Entropy of a four-colour vertex model on the square lattice

Each edge of the infinite square lattice has one of the colours a, b, c, d. Counting the distinct colours on its four edges, a vertex has Boltzmann weight 1 with one colour or two colours; and is otherwise forbidden. Bound κ = lim Z^(1/N), where Z sums these weights on a rectangle of N vertices, with the outgoing edges free. The entropy per vertex is ln κ.

Bounds are rounded outwards (lower ones down, upper ones up). Gaps and percentages come from the printed numbers.

Let λₙ and μₙ be the growth factors of Z per row on an open strip and on a cylinder, with rows of n vertices. Building Z column by column instead uses a matrix S that is symmetric, because the weights are mirror symmetric. Rayleigh's principle for S, with half of a strip as trial vector, gives κ^(n−m) ≥ λₙ/λₘ for even m < n, and tr Sⁿ gives κⁿ ≤ μₙ for even n (Calkin–Wilf).

Each growth factor is the top eigenvalue of a transfer matrix T, in which a row stands for the n edges that lead to the next. Rows equivalent under spatial symmetry or any permutation of the states form one class. Entry (i, j) sums the weights of all rows of class j that can follow one of class i. Rows that are forbidden, or that nothing can follow, are left out.

With no vertices a row is one free edge, so λ₀ = 4.
Strip of 1, on a alone: λ₁ = 22.
Strip of 2, on aa, ab: T = [52 96; 32 80], so λ₂ = 66 + 2√817 ≈ 123.17.
Cylinder of 2, joined both ways round, on aa, ab: T = [22 30; 10 22], so μ₂ = 22 + 10√3 ≈ 39.321.
Strip of 3, on aaa, aab, aba, abc: T = [124 432 180 240; 72 336 128 224; 60 256 140 160; 40 224 80 200] maps (34, 26, 21, 18) to (23548, 17904, 14516, 12464), so 17904/26 ≤ λ₃ ≤ 23548/34. Numerically, λ₃ ≈ 690.45.
Cylinder of 3, on aaa, aab, abc: T = [46 198 60; 22 130 48; 10 72 38] maps (11, 7, 4) to (2132, 1344, 766), so 766/4 ≤ μ₃ ≤ 2132/11. Numerically, μ₃ ≈ 192.26.
Cylinder of 4, on aaaa, aaab, aabb, aabc, abab, abac, abcd: T = [106 600 288 552 102 216 72; 50 364 168 384 74 180 44; 48 336 188 424 64 176 44; 23 192 106 324 33 120 50; 34 296 128 264 78 152 8; 18 180 88 240 38 120 36; 12 88 44 200 4 72 60] maps (47, 30, 30, 19, 23, 16, 10) to (48632, 30628, 30760, 19356, 23640, 16600, 10168), so 10168/10 ≤ μ₄ ≤ 16600/16. Numerically, μ₄ ≈ 1023.9.

Each eigenvalue lies between a Rayleigh quotient and the largest ratio (Tv)ᵢ/vᵢ of a positive vector (Collatz–Wielandt), and what follows uses those enclosures unrounded, or the exact values. The table takes the best m, and gives the least gap so far in ln κ over the entropy, Δ ≈ 1.72 per vertex. The time at n = 5 includes finding μ₅.
n | m | κ ≥ | κ ≤ | gap/Δ | time
1 | 0 | 5.5000 | – | – | <0.01 s
2 | 0 | 5.5490 | 6.2707 | 7.1% | <0.01 s
3 | 2 | 5.6058 | – | 6.5% | <0.01 s
4 | 2 | 5.6062 | 5.6568 | 0.52% | <0.01 s
5 | 4 | 5.6067 | – | 0.52% | 0.02 s
6 | 4 | 5.6067 | 5.6130 | 0.065% | 0.09 s
7 | 6 | 5.6067 | – | 0.065% | 0.1 s
8 | 6 | 5.60676 | 5.60769 | 0.0096% | 2 s
9 | 8 | 5.60676 | – | 0.0096% | 2 s

Altogether 5.60676 ≤ κ ≤ 5.60769, so 1.72397 ≤ ln κ ≤ 1.72414. Averaging each vertex weight independently, like Pauling, gives κ ≈ 16 × 88/256 = 5.5000, whose logarithm lies 1.1% of Δ below the lower bound.